Two strictly correlated electrons in a Gaussian cloud with a dome-shaped core

In continuous three-dimensional space, two electrons have a density ρ that is the sum of a part ∝ (1 − r²/4)² for r < 2, holding 0.8, and a part ∝ exp(−r²/25), holding 1.2. Pairs at distance d repel with w = 1/d. V is the least mean repulsion of any plan, a joint distribution of the two positions with density ρ.

Bounds on the repulsion are rounded outwards (lower ones down, upper ones up). Gaps come from the printed numbers.

The distance is at most r₁ + r₂, with equality on opposite sides of the centre. Its mean is therefore at most ∫rρ ≈ 0.8·1.09375 + 1.2·5.642 ≈ 7.645, and as w is falling and convex, V ≥ w(∫rρ) ≥ 0.130. Placing the second electron at −r₁ gives V ≤ ∫ρ/(4r) ≤ 0.287. Convexity also makes it best to match small radii with large ones, since swapping partners brings two distances closer together whenever one pair has both larger radii. With N(r) the mean number within r, the optimal plan has N(r₁) = t and N(r₂) = 2 − t, for t uniform in (0, 1). The two radii meet at r = 3.29.

To bound its energy, cut t into K equal slices. Since w is convex, a pair's mean repulsion in a slice is at least w at its mean distance (Jensen), and at most the chord of w there, drawn across all distances that the positions' ranges allow (w at the least, if they are unbounded). For K = 5, with the chords from unrounded radii:
t | inner radius | outer radius | mean distance | repulsion ≥ | ≤
0 to 0.2 | 0 to 0.821 | 7.96 to ∞ | 0.6005 + 9.481 | 0.0991 | 0.1257
0.2 to 0.4 | 0.821 to 1.10 | 6.52 to 7.96 | 0.964 + 7.19 | 0.1226 | 0.1240
0.4 to 0.6 | 1.10 to 1.35 | 5.44 to 6.52 | 1.221 + 5.967 | 0.1391 | 0.1404
0.6 to 0.8 | 1.35 to 1.70 | 4.43 to 5.44 | 1.504 + 4.934 | 0.1553 | 0.1571
0.8 to 1 | 1.70 to 3.29 | 3.29 to 4.43 | 2.482 + 3.882 | 0.1571 | 0.1648

Averaging over the slices, with the last upper bound standing for V in gap/V:
K | V ≥ | V ≤ | gap/V | time
1 | 0.130 | 0.304 | 129% | <0.01 s
2 | 0.133 | 0.171 | 28% | <0.01 s
5 | 0.13464 | 0.14240 | 5.7% | <0.01 s
20 | 0.13499 | 0.13585 | 0.64% | 0.03 s
100 | 0.135036 | 0.135123 | 0.064% | 0.1 s
500 | 0.1350400 | 0.1350507 | 0.0079% | 0.5 s

The dual certificate is the Kantorovich potential u, with u′(r) = w′(r + f), where f is the partner's radius, and u(∞) = 0. Then u(r₁) + u(r₂) − w(d) is greatest on the plan, where it equals 0.279, so V = ∫ρu − 0.279. Uncertified values:
r | N(r) | f | w(r + f) | u(r) | u(f)
0.28 | 0.010 | 12.2 | 0.080 | 0.277 | 0.082
0.49 | 0.049 | 10.2 | 0.094 | 0.276 | 0.097
0.74 | 0.152 | 8.44 | 0.109 | 0.273 | 0.114
0.97 | 0.302 | 7.15 | 0.123 | 0.270 | 0.132
1.2 | 0.483 | 6.05 | 0.138 | 0.266 | 0.150
1.3 | 0.563 | 5.63 | 0.144 | 0.264 | 0.159
1.6 | 0.758 | 4.64 | 0.160 | 0.257 | 0.182
2.5 | 0.897 | 3.91 | 0.156 | 0.234 | 0.201
3.6 | 1.049 | 2.95 | 0.153 | 0.208 | 0.223
4.9 | 1.293 | 1.51 | 0.156 | 0.175 | 0.260
6.5 | 1.596 | 1.10 | 0.132 | 0.142 | 0.268
8.5 | 1.853 | 0.731 | 0.108 | 0.114 | 0.273